Consistent marginals for the spin-½ Heisenberg triangular tube

Each cell n ∈ ℤ has spins aₙ, bₙ and cₙ of length ½ (ħ = 1), and

H = Σₙ [aₙ·aₙ₊₁ + bₙ·bₙ₊₁ + cₙ·cₙ₊₁ + aₙ·bₙ + bₙ·cₙ + aₙ·cₙ].

Bound the ground-state energy per cell, e, by requiring a cluster's density matrix to look translation invariant.

Gaps and percentages come from the printed, rounded numbers, unless stated otherwise.

On the consecutive sites a₁, b₁, c₁, a₂, b₂, c₂, a₃, b₃ (written a₁…b₃), sharing each term equally among its copies gives

K = (1/2) (a₁·a₂ + a₂·a₃ + b₁·b₂ + b₂·b₃ + b₁·c₁ + b₂·c₂ + a₁·c₁ + a₂·c₂) + c₁·c₂ + (1/3) (a₁·b₁ + a₂·b₂ + a₃·b₃),

whose translates add up to H. The lowest sectors of K begin at −2.192 for total spin 0 (14 multiplets), −1.965 for 1 (28) and −1.191 for 2 (20). So e ≥ −2.192 (bounds are verified and rounded outwards). Averaged over translations, the true state has the same reduced density matrix (marginal) on a₁…b₂ and a₂…b₃, and minimizing ⟨K⟩ under that condition raises the bound to −2.041. To see what matters, each row below requires one more operator to have the same mean on all its copies in the cluster. Each was picked for its gain and simplicity, from up to 13 tried at that step.

operator | copies' means in the previous optimal density matrix | e ≥ | part of the full gain so far | lost if only this row is dropped (from unrounded values)
aₙ·bₙ | −0.29, −0.17, −0.55 | −2.080 | 74% | 29%
cₙ·aₙ₊₁ | 0.06, −0.02 | −2.068 | 82% | 15%
cₙ·bₙ₊₁ | 0.08, −0.02 | −2.047 | 96% | 15%
bₙ·cₙ | −0.113, −0.088 | −2.046 | 97% | 1%
aₙ·cₙ | −0.120, −0.085 | −2.043 | 99% | 1%

The multipliers of these conditions add terms that cancel between translates. Rounded, they give the certificate

K′ = 0.5 a₁·a₂ + 0.5 a₂·a₃ + 0.5 b₁·b₂ + 0.5 b₂·b₃ + c₁·c₂ + 0.1 a₁·b₁ + 0.8 a₂·b₂ + 0.1 a₃·b₃ + 0.4 b₁·c₁ + 0.6 b₂·c₂ + 0.4 a₁·c₁ + 0.6 a₂·c₂ + 0.6 c₁·a₂ − 0.6 c₂·a₃ + 0.6 c₁·b₂ − 0.6 c₂·b₃.

The lowest sectors of K′ begin at −2.041 for total spin 0, −2.0474 for 1 and −1.695 for 2. So e ≥ −2.048. The last row's −2.043 uses the multipliers before rounding, and the full −2.041 uses all the conditions, in separate certificates.

Matrix-product states of bond dimension χ give e ≤ −1.355 (χ = 2), −1.567 (χ = 4), −1.672 (χ = 8), −1.693 (χ = 16) and −1.706 (χ = 32). The best product state found has −1.125, so the correlation energy is about 0.581. The table's three lower bounds impose no condition, equal means for the terms of H, and equal marginals. The gap from the third to −1.706 is given relative to the correlation energy.

best cluster tried of each length | states | no condition | terms of H | marginals | gap | time
a₁…c₂ | 64 | −2.5 | −2.5 | −2.5 | 137% | 0.07 s
a₁…a₃ | 128 | −2.268 | −2.264 | −2.239 | 92% | 0.1 s
a₁…b₃ | 256 | −2.192 | −2.076 | −2.041 | 58% | 0.1 s
b₁…a₄ | 512 | −1.980 | −1.869 | −1.851 | 25% | 0.1 s
b₁…b₄ | 1024 | −2.042 | −1.857 | −1.843 | 24% | 0.3 s
a₁…b₄ | 2048 | −1.928 | −1.849 | −1.843 | 24% | 1 s
a₁…c₄ | 4096 | −1.957 | −1.843 | −1.843 | 24% | 8 s

Hence −1.843 ≤ e ≤ −1.706. The lower bound comes from the marginals on a₁…b₄, by a separate certificate that is not printed. On a₁…c₄, operators outside H add nothing to the digits of −1.843.

uncertified mean | optimum on 8 spins | on 12 | trial state
aₙ·aₙ₊₁ | −0.436 | −0.434 | −0.379
bₙ·bₙ₊₁ | −0.436 | −0.434 | −0.380
cₙ·cₙ₊₁ | −0.693 | −0.434 | −0.379
aₙ·bₙ | −0.310 | −0.180 | −0.188
bₙ·cₙ | −0.083 | −0.180 | −0.188
aₙ·cₙ | −0.083 | −0.180 | −0.192
cₙ·aₙ₊₁ | 0.067 | 0.113 | 0.105
cₙ·bₙ₊₁ | 0.067 | 0.113 | 0.102

The optimum has entropy 1.49 bits on a₁…b₃ but 2.87 on a₁…b₂, a drop that no translation-invariant state can have. On a₁…c₄ the drop is 2.6 bits.